The vertical doublet–quartet gap of AlSi, by partitioning

AlSi has a bond of 2.43 Å, with z pointing from Al to Si. Ĥ is the Coulomb Hamiltonian of 7 electrons (20 more are frozen) in 8 orbitals: 7σ² 8σ² 9σ¹ 3π² of Hartree–Fock (ROHF) in cc-pVTZ, and the 3 virtual combinations closest to the STO-3G space. Its rounded integrals define a finite-basis problem, not the continuum one. Energies are in mEh, with totals counted from E(ROHF) = −530.793 Eh. The spin-averaged Fock levels are 7σ −584 (76% on Si), 8σ −374 (75% on Al), 9σ −138 (64% on Si), 3π −120 (85% on Si), 4π 255 (85% on Al) and 10σ 446 (62% on Al). Percentages are uncertified weights of orbitals on atoms and, below, of vectors in excitations i → a of the ROHF determinant (only the largest are listed). The active orbitals are then relaxed to minimize the mean energy of the two states below (CASSCF), and keep their names.

Bound G = E(quartet) − E(doublet) between the lowest states of each spin in these orbitals (labels in C₂v), from growing sets of perturbatively selected configurations. Bounds are rounded outwards. Widths are taken from the printed bounds; other table entries, intermediate steps and diagnostics use unrounded values.

As an exception, the bounds on G come from the printed bounds on the two energies. The Ritz bound U is rounded up.

Each set starts from the heaviest configuration in its spin's lowest state, as found by an untimed diagonalization. The kept configurations give a Ritz bound U, with residual r. Replacing Ĥ's block among the others by anything smaller gives a lower bound, as a small Schur complement. Two choices are a flat floor q, and a scaled diagonal U + κ(D − U), with D each configuration's mean energy. The best q and κ are found from that whole block, and proved by Cholesky factorizations. For small r, the scaled bound is usually about U − e₂/κ, where e₂ = Σr²/(D − U) is the second-order correction.

The doublet (560 ²A₂ states) starts from ROHF's occupations. Its largest second-order terms are 14.6 (8σ → 10σ), 8.09 (9σ 3π → 4π 10σ) and 7.80 (8σ² → 4π²). 
kept | ms | U | ‖r‖ | q | flat bound | e₂ | κ | scaled bound | state that limits κ
2 | 65 | 46.6 | 192 | 89 | −124.9 | 69.7 | 0.17 | −102.6 | 59% 3π → 4π
7 | 64 | 33.8 | 174 | 90 | −114.7 | 54.9 | 0.22 | −86.2 | 62% 3π → 4π
16 | 59 | 20.3 | 158 | 98 | −107.9 | 41.1 | 0.28 | −76.2 | 69% 3π → 4π
48 | 50 | −9.0 | 100 | 281 | −44.3 | 11.1 | 0.58 | −28.9 | 27% 8σ 9σ → 3π 4π
117 | 55 | −17.3 | 57.5 | 409 | −25.8 | 3.19 | 0.65 | −22.5 | 19% 7σ 8σ → 4π²
252 | 96 | −19.8 | 29.7 | 433 | −22.1 | 0.735 | 0.74 | −21.0 | 33% 8σ 9σ → 4π²
With 117 kept, the scaled bound is 1.8 under the uncertified −20.663, and the flat one 5.1. Plain U − e₂ is no bound: with 48 kept it gives −20.1, above that −20.663.

The quartet (352 ⁴A₂ states) starts from ROHF's occupations. Its largest second-order terms are 8.54 (8σ 3π → 9σ 4π), 8.33 (9σ 3π → 4π 10σ) and 8.21 (8σ → 10σ). With a residual norm of 176.97 and q = 52, the flat bound is 28.37 − √(23.63² + 176.97²) ≈ −150.2.
kept | ms | U | ‖r‖ | q | flat bound | e₂ | κ | scaled bound | state that limits κ
1 | 15 | 4.8 | 177 | 52 | −150.2 | 60.8 | 0.21 | −123.9 | 62% 8σ → 9σ
5 | 14 | −2.2 | 165 | 56 | −141.1 | 49.4 | 0.24 | −112.1 | 58% 8σ → 9σ
16 | 14 | −24.6 | 120 | 74 | −112.9 | 23.0 | 0.37 | −79.6 | 55% 8σ → 9σ
35 | 16 | −38.4 | 86.6 | 234 | −66.7 | 8.77 | 0.61 | −53.4 | 21% 8σ 3π² → 9σ 4π²
80 | 18 | −45.3 | 49.7 | 355 | −52.3 | 2.47 | 0.67 | −49.3 | 34% 8σ 3π² → 9σ 4π²
160 | 30 | −47.21 | 28.2 | 366 | −49.34 | 0.658 | 0.73 | −48.17 | 26% 7σ 8σ → 4π²
With 80 kept, the scaled bound is 1.4 under the uncertified −47.900, and the flat one 4.4. Plain U − e₂ is no bound: with 16 kept it gives −47.6, above that −47.900. Ignoring the signs outside the kept 80, as Gershgorin's discs do, would cut κ from 0.67 to 0.02.

Factorizations show that no other symmetry of either spin in this space falls below its bound. Row by row, with the better lower bound, G lies in [−170.5, 107.4], [−145.9, 84.0], [−99.9, 51.6], [−44.4, −9.5], [−32.0, −22.8] and [−28.37, −26.21]. The last is [−0.772, −0.713] eV, with a width of 7.9% of the uncertified |G| = 27.24 mEh. In this space the quartet is lower, as row 4 is the first to show.

Varying Al–Si, with new orbitals and about 45% kept:
Al–Si | doublet | energy | quartet | energy | G
2.10 Å | ²B₁, 79% 9σ → 3π | [−6.30, −5.45] | ⁴A₂, 91% ROHF's occupations | [−22.18, −21.38] | [−16.73, −15.08]
2.43 Å | ²A₂, 83% ROHF's occupations | [−21.0, −19.8] | ⁴A₂, 88% ROHF's occupations | [−48.17, −47.21] | [−28.37, −26.21]
2.80 Å | ²B₁, 87% 3π → 9σ | [−14.17, −13.35] | ⁴A₂, 90% ROHF's occupations | [−39.31, −38.41] | [−25.96, −24.24]
3.30 Å | ²B₁, 85% 3π → 9σ | [1.48, 2.20] | ⁴A₂, 89% ROHF's occupations | [−13.26, −12.43] | [−15.46, −13.91]
3.90 Å | ²A₂, 91% ROHF's occupations | [23.084, 23.139] | ⁴A₂, 92% ROHF's occupations | [12.402, 12.451] | [−10.737, −10.633]

So G is lower at 2.43 Å than at any other value shown.